Quantum Max Cut on a graph with 9 vertices and 14 edges

On 9 qubits, hᵢⱼ = (1 − SWAPᵢⱼ)/2 projects on a singlet. Bound the top eigenvalue λ of Σ hᵢⱼ over the 14 edges 1–2, 1–5, 1–9, 2–3, 2–7, 3–4, 3–7, 4–5, 4–9, 5–6, 6–7, 6–8, 7–8, 8–9.

Bounds are rounded outwards (lower ones down, upper ones up). Percentages come from the printed bounds, and the share of λ that the matching achieves is rounded down.

Any state's score bounds λ from below. A maximum cut, {1,4,7,8} | {2,3,5,6,9}, misses 2–3, 5–6, 7–8, and scores 11/2 as a product state. Singlets on the matching 1–9, 2–7, 3–4, 6–8 leave 1/4 on the other edges, and score 4 + 10/4 = 6.5.

From above, a star of d edges has Σh ≤ (d+1)/2, so the positive parts of 2⟨h⟩ − 1 form a fractional matching. Its dual, yᵢ + yⱼ ≥ 1 with y = 1/2 on every vertex, gives λ ≤ (14 + 4.5)/2 = 9.25.

Squares of Hermitian operators are nonnegative, and expand by h² = h and {hᵢⱼ, hᵢₖ} = (hᵢⱼ + hᵢₖ − hⱼₖ)/2. Images are under the 8 symmetries generated by (5 9)(6 8), (1 4)(2 3) and (1 5)(2 6)(3 8)(4 9).
  (3 − 2h₁₂ − (h₁₅ + h₁₉))² = 9 − 6h₁₂ − 3.5(h₁₅ + h₁₉) − (h₂₅ + h₂₉) − 0.5h₅₉, weight 42, 4 images
  (4 − 3h₁₂ − h₂₃ − 2h₂₇)² = 16 − 10.5h₁₂ − 4.5h₂₃ − 8h₂₇ − 1.5h₁₃ − 3h₁₇ − h₃₇, weight 4, 4 images
  (3 − 2(h₂₃ + h₂₇ + h₃₇))² = 9 − 6(h₂₃ + h₂₇ + h₃₇), weight 43, 2 images
The weighted sum is ≥ 0, with constant 4×42×9 + 4×4×16 + 2×43×9 = 2542. Dropping non-edges, each coefficient of −h should reach 294:
  1–2, 3–4, 5–6, 8–9: 42×6 + 4×10.5 = 294
  1–5, 1–9, 4–5, 4–9: 2×42×3.5 = 294
  2–3, 6–8: 2×4×4.5 + 43×6 = 294
  2–7, 3–7, 6–7, 7–8: 4×8 + 4×1 + 43×6 = 294
So λ ≤ 2542/294 < 8.6463.

Diagonalization certifies 7.5087 ≤ λ ≤ 7.5088. Measured from the lower end, the stars are 23% off and these squares 15%. At level k of a hierarchy, a semidefinite program finds the best sum of squares of degree-k polynomials in Paulis or swaps:
  Pauli level 1 (9 moments): λ ≤ 9.9284, 32% off
  swap level 1 (73 moments): λ ≤ 8.0504, 7.2% off
  Pauli level 2 (73 moments): λ ≤ 7.7483, 3.2% off
  swap level 1 plus products of two edges (207 moments, 0.2 s): λ ≤ 7.5138, 0.068% off

Uncertified ⟨h⟩ at swap level 1 (in brackets, one of several top eigenstates, symmetrized), for one edge of each symmetry class: 0.70 (0.51) on 1–2, 0.57 (0.63) on 1–5, 0.47 (0.50) on 2–3, 0.50 (0.49) on 2–7. The relaxation puts 12.276 on the 36 pairs within {1…9}, where a total spin ≥ 1/2 allows (9 − 1)(9 + 3)/8 = 12. That constraint alone gives 7.9418, closing 20% of the gap.

Total spin 9/2 scores 0. For each lower total spin S, the top eigenvalue, and its bound from swap level 1 with ⟨hS²⟩ = S(S+1)⟨h⟩ imposed:
  S = 7/2, irrep [8,1], dimension 9 − 1 = 8: x/2 ≈ 2.651, where x² − 7x + 9 = 0; bound 2.830
  S = 5/2, irrep [7,2], dimension 36 − 9 = 27: x/2 ≈ 5.186, where x² − 15x + 48 = 0; bound 5.337
  S = 3/2, irrep [6,3], dimension 84 − 36 = 48: x/2 ≈ 6.775, where x⁴ − 34x³ + 407x² − 2010x + 3385 = 0; bound 7.044
  S = 1/2, irrep [5,4], dimension 126 − 84 = 42: 7.509; bound 7.928
Only S = 1/2 has a bound reaching λ.

By the printed squares alone, the matching achieves 6.5/8.6463 ≥ 75.1% of λ.